Testing a bound from the variance for a hindered plane rotor

(a) A plane rotor has H = −d²/dθ² + V with V = −2 cos θ + cos 3θ, on 2π-periodic functions and in units of its rotational constant. E₀ is its lowest energy among states odd in θ. Writing ψ = f(θ) sin θ turns H into −∇² + V on f, where ∇²f = f″ + 2f′ cot θ, with weight sin²θ, and V gains the constant 1. With c = cos θ ∈ [−1, 1] and the constant 1 included, V = 4c³ − 5c + 1. The state f = 1 − c/4 has mean energy η and variance σ². Let C = η − σ²/3, which is Temple's formula with the free problem's first spacing. Prove or refute the claim E₀ ≥ C.
(b) As in (a), with V = −2 cos θ + 2 cos 3θ (which becomes 8c³ − 8c + 1).

Bounds are rounded outwards (lower ones down, upper ones up), energy variances are rounded up, and in the proof C is rounded towards E₀. Gaps and percentages come from the rounded numbers as printed.

(a) For f = 1 − c/4, (H − 1)f = −c⁴ + 4c³ + 5c²/4 − 23c/4. Averaging over the normalized measure, ⟨cⁿ⁺²⟩/⟨cⁿ⟩ = (n + 1)/(n + 4) and odd moments vanish, so ⟨c²⟩ = 1/4, ⟨c⁴⟩ = 1/8, ⟨c⁶⟩ = 5/64 and ⟨c⁸⟩ = 7/128. Then
  ‖f‖² = ⟨c²/16 − c/2 + 1⟩ = 1/64 + 1 = 65/64
  (f, (H − 1)f) = ⟨c⁵/4 − 2c⁴ + 59c³/16 + 43c²/16 − 23c/4⟩ = −1/4 + 43/64 = 27/64
  ‖(H − 1)f‖² = ⟨c⁸ − 8c⁷ + 27c⁶/2 + 43c⁵/2 − 711c⁴/16 − 115c³/8 + 529c²/16⟩ = 7/128 + 135/128 − 711/128 + 529/64 = 489/128
so η = 1 + (27/64)/(65/64) = 92/65 and σ² = (489/128)/(65/64) − (27/65)² < 3.59. Exactly, σ² = 30327/8450, so C = 92/65 − (30327/8450)/3 = 1851/8450 < 0.220. Temple's inequality would need a proof that the rest of the spectrum in this sector lies above 92/65 + 3 = 287/65.

For real W(θ), integrating ‖f′ + Wf‖² by parts gives H = A†A + U, with A = d/dθ + W and U = V + div W − W², where div W = W′ + 2W cot θ. As A†A ≥ 0, E₀ ≥ inf U, and a number lies under U if the difference can be written with no negative term. With W = (kc² + bc + a) sin θ, U = k²c⁶ + 2bkc⁵ + (2ak + b² − k²)c⁴ + (2ab − 2bk + 5k + 4)c³ + (a² − 2ak − b² + 4b)c² + (−2ab + 3a − 2k − 5)c − a² − b + 1, and inf U is largest near a = 0.940, b = −0.238 and k = −0.607. For W = (−5c²/8 − 7c/32 + 15/16) sin θ,
  div W = −25c³/8 − 7c²/8 + 65c/16 + 7/32 and W² = −25c⁶/64 − 35c⁵/128 + 1551c⁴/1024 + 175c³/256 − 2051c²/1024 − 105c/256 + 225/256
  U = 25c⁶/64 + 35c⁵/128 − 1551c⁴/1024 + 49c³/256 + 1155c²/1024 − 135c/256 + 87/256
  U − 1/4 = (c − 1/4)²[(1 − c)[(c + 1)[(1 − c)(25c/64 + 55/64) + 7/128] + 11/512] + 59/2048] + (969/32768 − 119c/8192) ≥ 0
so E₀ ≥ 1/4 = 0.25. That exceeds C, so the claim is true here.

Upper bound. The mean energy of any trial state is at least E₀. Take f = 1 + 3c/4, so that f′ = −(3/4) sin θ. Averaging over the normalized measure, ⟨cⁿ⁺²⟩/⟨cⁿ⟩ = (n + 1)/(n + 4) and odd moments vanish, so ⟨c²⟩ = 1/4 and ⟨c⁴⟩ = 1/8. Then
  norm = ⟨9c²/16 + 3c/2 + 1⟩ = 9/64 + 1 = 73/64
  kinetic = ⟨−9c²/16 + 9/16⟩ = −9/64 + 9/16 = 27/64
  potential = ⟨9c⁵/4 + 6c⁴ + 19c³/16 − 111c²/16 − 7c/2 + 1⟩ = 3/4 − 111/64 + 1 = 1/64
and E₀ ≤ (27/64 + 1/64)/(73/64) = 28/73 < 0.384.

A more flexible state does better. Take f = 1 + c + c²/4, so that f′ = (−c/2 − 1) sin θ. With ⟨c⁶⟩ = 5/64 as well,
  norm = ⟨c⁴/16 + c³/2 + 3c²/2 + 2c + 1⟩ = 1/128 + 3/8 + 1 = 177/128
  kinetic = ⟨−c⁴/4 − c³ − 3c²/4 + c + 1⟩ = −1/32 − 3/16 + 1 = 25/32
  potential = ⟨c⁷/4 + 2c⁶ + 91c⁵/16 + 89c⁴/16 − 3c³ − 17c²/2 − 3c + 1⟩ = 5/32 + 89/128 − 17/8 + 1 = −35/128
and E₀ ≤ (25/32 − 35/128)/(177/128) = 65/177 < 0.368.

So 0.250 ≤ E₀ ≤ 0.368, a gap of 4.7% of the height above the bottom of the well (2.50). Numerically (uncertified) E₀ ≈ 0.3482. On the same scale the lower bound misses it by 3.9%, and the upper bounds 0.384 and 0.368 by 1.4% and 0.79%. C ≈ 0.2191 lies below the numerical E₀ by 5.2% of that scale. The next level in this sector is near 4.41, against η ≈ 1.42.

(b) For f = 1 − c/4, (H − 2)f = −2c⁴ + 8c³ + 2c² − 17c/2 − 1. Averaging over the normalized measure, ⟨cⁿ⁺²⟩/⟨cⁿ⟩ = (n + 1)/(n + 4) and odd moments vanish, so ⟨c²⟩ = 1/4, ⟨c⁴⟩ = 1/8, ⟨c⁶⟩ = 5/64 and ⟨c⁸⟩ = 7/128. Then
  ‖f‖² = ⟨c²/16 − c/2 + 1⟩ = 1/64 + 1 = 65/64
  (f, (H − 2)f) = ⟨c⁵/2 − 4c⁴ + 15c³/2 + 33c²/8 − 33c/4 − 1⟩ = −1/2 + 33/32 − 1 = −15/32
  ‖(H − 2)f‖² = ⟨4c⁸ − 32c⁷ + 56c⁶ + 66c⁵ − 128c⁴ − 50c³ + 273c²/4 + 17c + 1⟩ = 7/32 + 35/8 − 16 + 273/16 + 1 = 213/32
so η = 2 + (−15/32)/(65/64) = 20/13 and σ² = (213/32)/(65/64) − (6/13)² = 5358/845. So C = 20/13 − (5358/845)/3 = −486/845 < −0.57. Temple's inequality would need a proof that the rest of the spectrum in this sector lies above 20/13 + 3 = 59/13.

With W = (bc² + a) sin θ, U = b²c⁶ + (2ab − b²)c⁴ + (5b + 8)c³ + (a² − 2ab)c² + (3a − 2b − 8)c + 1 − a², and inf U is largest near a = 1.01 and b = −1.45. For W = (1 − 4c²/3) sin θ,
  div W = 17c/3 − 20c³/3 and W² = −16c⁶/9 + 40c⁴/9 − 11c²/3 + 1
  U = 16c⁶/9 − 40c⁴/9 + 4c³/3 + 11c²/3 − 7c/3
  U + 3/8 = (c − 1/3)²[(16/9)(c² + c/3 − 7/6)² + (8/81)(c + 1/12)² + 8605/40338] + (3698/6723)(c − 599/1548)² ≥ 0
so E₀ ≥ −3/8 > −0.38. That exceeds C, so the claim is true here.

Upper bound. Take f = 1 + c, so that f′ = −sin θ. Averaging over the normalized measure, ⟨cⁿ⁺²⟩/⟨cⁿ⟩ = (n + 1)/(n + 4) and odd moments vanish, so ⟨c²⟩ = 1/4 and ⟨c⁴⟩ = 1/8. Then
  norm = ⟨c² + 2c + 1⟩ = 1/4 + 1 = 5/4
  kinetic = ⟨−c² + 1⟩ = −1/4 + 1 = 3/4
  potential = ⟨8c⁵ + 16c⁴ − 15c² − 6c + 1⟩ = 2 − 15/4 + 1 = −3/4
and E₀ ≤ (3/4 − 3/4)/(5/4) = 0.

So −0.38 ≤ E₀ ≤ 0.00, a gap of 13% of the height above the bottom of the well (3.00). Numerically (uncertified) E₀ ≈ −0.077. On the same scale the lower bound misses it by 10%, and the upper by 2.6%. C ≈ −0.575 lies below the numerical E₀ by 17% of that scale. The next level in this sector is near 4.74, against η ≈ 1.54.